Free energy of a spin-1/2 Heisenberg cluster of seven sites

Quantum spins a, b, c, d, e, f, g of size 1/2 have H = ΣJ S·S′ = a·b + b·c + b·d + b·f + b·g + 3 (a·c + a·e + c·d + c·f). With ħ and Boltzmann's constant 1, bound F = −T ln Z at T = 2.

Bounds are rounded outwards (lower ones down, upper ones up), and the gaps between them come from the printed numbers.

There are 2⁷ = 128 states. With X = S(S + 1) = 3/4, the means mₙ of Hⁿ over them are m₁ = 0, m₂ = ΣJ²XX′/3 = (5×(3/4)² + 4×9×(3/4)²)/3 = 123/16 and, with three triangles, abc, bcd and bcf, m₃ = (2/3)ΣΠ(JX) − ΣJ³XX′/6 = (2/3)(3×81/64) − (1017/16)/6 = −129/16. Exact integer traces give the next ones as 34749/256, −45615/128, 14195271/4096, −59027535/4096.

Adding angular momenta, b·(a + c + d + f + g) ≥ −7/4, 3 c·(a + d + f) ≥ −15/4 and 3 a·e ≥ −9/4, so H ≥ −31/4. Parallel spins give the ceiling 17/4.

Z/128 is the mean over the spectrum of φ(x) = exp(−(1/2)x), whose derivatives alternate in sign. A Gauss, Radau or Lobatto rule replaces the spectrum by a few weighted nodes with the same first K moments. It fixes none, one or both of those two ends as nodes, and the others are the roots of an orthogonal polynomial. By Hermite's remainder it overestimates Z if it has a node at −31/4, and otherwise underestimates it.
K = 2: Radau gives (123/1084) φ(−31/4) + (961/1084) φ(123/124) ≈ 5.467 + 0.540, so F ≥ −13.290.
   Radau gives (289/412) φ(−123/68) + (123/412) φ(17/4) ≈ 1.733 + 0.036, so F ≤ −10.844.
K = 3: Lobatto gives 0.05373 φ(−31/4) + 0.72158 φ(−603/808) + 0.2247 φ(17/4) ≈ 2.5889 + 1.0479 + 0.0268, so F ≥ −12.301.
   Gauss, from the roots of 656x² + 688x − 5043, gives 0.4071 φ(−3.346) + 0.5929 φ(2.297) ≈ 2.169 + 0.188, so F ≤ −11.418.
K = 4: Radau, from the roots of 10096x² − 5096x − 62055, gives 0.02665 φ(−31/4) + 0.49453 φ(−2.2396) + 0.4788 φ(2.744) ≈ 1.284 + 1.515 + 0.121, so F ≥ −11.848.
   Radau, from the roots of 77840x² + 279464x − 240561, gives 0.24967 φ(−4.308) + 0.59826 φ(0.7174) + 0.15207 φ(17/4) ≈ 2.152 + 0.418 + 0.018, so F ≤ −11.605.
K = 5: Lobatto, from the roots of x² + 2.0935x − 4.2075, gives 0.014213 φ(−31/4) + 0.32827 φ(−3.3496) + 0.5293 φ(1.256) + 0.1282 φ(17/4) ≈ 0.6848 + 1.7522 + 0.2825 + 0.0153, so F ≥ −11.717.
   Gauss, from the roots of x³ + 2.22963x² − 15.3186x − 9.07779, gives 0.161814 φ(−4.9526) + 0.507574 φ(−0.55856) + 0.330612 φ(3.2815) ≈ 1.925 + 0.671 + 0.064, so F ≤ −11.660.
K = 6: Radau, from the roots of x³ + 0.28529x² − 14.337x + 2.8731, gives 0.0089610 φ(−31/4) + 0.23767 φ(−4.025) + 0.49137 φ(0.2018) + 0.26200 φ(3.538) ≈ 0.432 + 1.778 + 0.444 + 0.045, so F ≥ −11.690.
   Radau, from the roots of x³ + 5.605x² − 3.201x − 19.51, gives 0.09602 φ(−5.548) + 0.3717 φ(−1.904) + 0.42517 φ(1.8470) + 0.1071 φ(17/4) ≈ 1.5385 + 0.9630 + 0.1688 + 0.0128, so F ≤ −11.678.

Twenty traces took <0.01 s. Gaps are relative to −T ln 128 − F, which is 1.98 at the last row's midpoint.
K | F ≥ | F ≤ | gap
6 | −11.690 | −11.678 | 0.61%
7 | −11.6830 | −11.6809 | 0.11%
8 | −11.68187 | −11.68155 | 0.016%
9 | −11.681685 | −11.681641 | 0.0022%
10 | −11.6816624 | −11.6816565 | 0.00030%
11 | −11.68165874 | −11.68165811 | 3.2×10⁻⁵%
For the lower bound at K = 6, the bond-by-bond floor −51/4 gives −11.718, and the floor −6.69 from a certified diagonalization gives −11.686.

The susceptibility has χT = tr M²e^(−H/T)/Z, with M = ΣSᶻ. The same rules bound that trace, on the spectrum weighted by M², and it is divided by the opposite bound on Z. The mean of M² over all states is ΣX/3 = 7/4, that of M²H is (2/9)ΣJXX′ = 17/8, and higher powers of H give 965/64, 3311/128, 231515/1024, 650117/2048. With K = 12:
T | F ≥ | F ≤ | χT ≥ | χT ≤
8 | −39.314 | −39.313 | 1.499 | 1.500
4 | −20.420 | −20.419 | 1.287 | 1.288
2 | −11.682 | −11.681 | 0.980 | 0.981
1 | −8.224 | −8.223 | 0.632 | 0.633
1/2 | −7.16 | −7.14 | 0.34 | 0.37